Band bottom of a tetragonal array of quantum dots with space group P4̄2m

A particle in the infinite continuum has H = −∇²/(4π²) + V. The cell is spanned by perpendicular vectors of lengths 1, 1 and 0.8. With centres in fractional coordinates, V = −2.5 in balls of radius 0.21 centred at (0.3, 0.3, 0.3), (0.3, 0.7, 0.7), (0.7, 0.3, 0.7) and (0.7, 0.7, 0.3); and V = 0 elsewhere. Bound its least energy E₀.

Bounds are rounded outwards (lower ones down, upper ones up), and each term in a sum's upper bound is rounded up. Percentage widths come from the printed numbers.

The balls fill f = 4×(4π/3)×0.21³/0.8 ≈ 0.193962 of the cell. So ⟨V⟩ ≈ −0.484905, its variance is σ² ≈ 0.9771, and −2.5 ≤ E₀ ≤ −0.484. Wave vectors are listed in the reciprocal basis, so exp(2πi G·r) is periodic for integers G = (h, j, l), and |G|² = h² + j² + 1.5625l². The ground state is periodic, and every wave but the constant has kinetic energy t = |G|² ≥ 1. Temple's bound fails, since 1 − 2.5 doesn't exceed ⟨V⟩. Capping all those t at 1 lowers H to 1 + V minus the projector on the constant. So E is a lower bound if 1 + V − E is positive, with harmonic mean at least 1. At E = −1.774 that mean is 1/(0.193962/0.274 + 0.806038/2.774) ≈ 1.0015.

The Fourier coefficients are V(G) = V f F S, where F = 3(sin x − x cos x)/x³ at x = 2π|G| × radius, and S is the mean of exp(−2πi G·r) over the centres. Let w sum |V(G)|² over a set of equivalent G, so that by Parseval the w total σ². Off the constant, H ≥ t − 2.5, so by the Schur complement any E below −1.5 with Σ w/(t − 2.5 − E) ≤ ⟨V⟩ − E is a lower bound. Try E = −1.58, with F and w calculated from unrounded values:

G | count | t | x | F | S | w | w/(t − 0.92) ≤
(1, 0, 0) | 4 | 1 | 1.32 | 0.836 | −0.309 | 0.06283 | 0.7854
(0, 0, 1) | 2 | 1.5625 | 1.65 | 0.753 | −0.309 | 0.0255 | 0.0397
(1, 1, 0) | 4 | 2 | 1.87 | 0.692 | 0.095 | 0.00411 | 0.0039
(1, 0, 1) | 8 | 2.5625 | 2.11 | 0.619 | 0.095 | 0.00658 | 0.0041
(1, 1, 1) | 8 | 3.5625 | 2.49 | 0.502 | −0.030 + 0.860i | 0.3518 | 0.1332
(2, 0, 0) | 4 | 4 | 2.64 | 0.456 | −0.809 | 0.1281 | 0.0416
(2, 1, 0) | 8 | 5 | 2.95 | 0.361 | 0.25 | 0.0153 | 0.0038
(2, 0, 1) | 8 | 5.5625 | 3.11 | 0.313 | 0.25 | 0.0115 | 0.0025

The remaining 0.3714, or 38% of σ², has t ≥ 6.25 and adds at most 0.0697. The total, 1.0839, is under ⟨V⟩ − E ≥ 1.0950, so E₀ ≥ −1.58, which beats −1.774.

In real space, cut out a ball of radius 0.256 around each dot, with a free (Neumann) wall, which can only lower the energy. These don't overlap, and H ≥ 0 between them. At E = −1.491 the radial solution sin(qr)/r has q ≈ 6.311, no node, and u′/u ≈ −3.181 at r = 0.21. The outer solution, with decay rate 7.672 and no slope at the wall, has the lower value −3.184 there. Joined, they make a positive u with Hu ≥ Eu, so E₀ ≥ −1.491, which is better than −1.58.

Now keep all waves below t = Λ, and write [g] for a function's matrix in them. Schur's bound subtracts ([V²] − [V]²)/(Λ − 2.5 − E) from [V]. Capping the kinetic energy at Λ replaces [V] by [1/(Λ + V − E)]⁻¹ − Λ + E, since a positive g is at least [1/g]⁻¹. Either way, E is a lower bound if t plus that matrix has no eigenvalue below E.

waves | Λ | Ritz (upper) | Schur | capped | width/(⟨V⟩ − E₀) | time
1 | 1 | −0.48 | −2.11 | −1.78 | 409% | 5 ms
19 | 3.56 | −0.56 | −1.10 | −0.98 | 132% | 7 ms
47 | 6.25 | −0.74 | −0.91 | −0.87 | 41% | 12 ms
153 | 13 | −0.795 | −0.828 | −0.825 | 9.4% | 76 ms
395 | 24.25 | −0.801 | −0.813 | −0.813 | 3.8% | 0.7 s
1011 | 45 | −0.8031 | −0.8079 | −0.8078 | 1.5% | 10 s

So −0.8078 ≤ E₀ ≤ −0.8031. The table's percentages take ⟨V⟩ − E₀ as 0.318195. From 153 waves on, the width falls about as Λ^−1.5. The Ritz state has kinetic energy 0.37, and 47% of its weight in the balls, which fill 19%.

Second-order perturbation theory has Σw/t ≈ 0.0628 + 0.0163 + 0.0021 + 0.0026 + 0.0988 + 0.0320 + 0.0031 + 0.0021, plus at most 0.0595. Its energy, in [−0.765, −0.704], is provably too high.

At other strengths:

V scaled by | ⟨V⟩ | capped, one wave | E₀ from 395 waves
−1 | 0.485 | 0.144 | [0.3101, 0.3142]
0.25 | −0.121 | −0.208 | [−0.1381, −0.1375]
1 | −0.485 | −1.774 | [−0.813, −0.801]
4 | −1.940 | −9.211 | [−6.58, −6.45]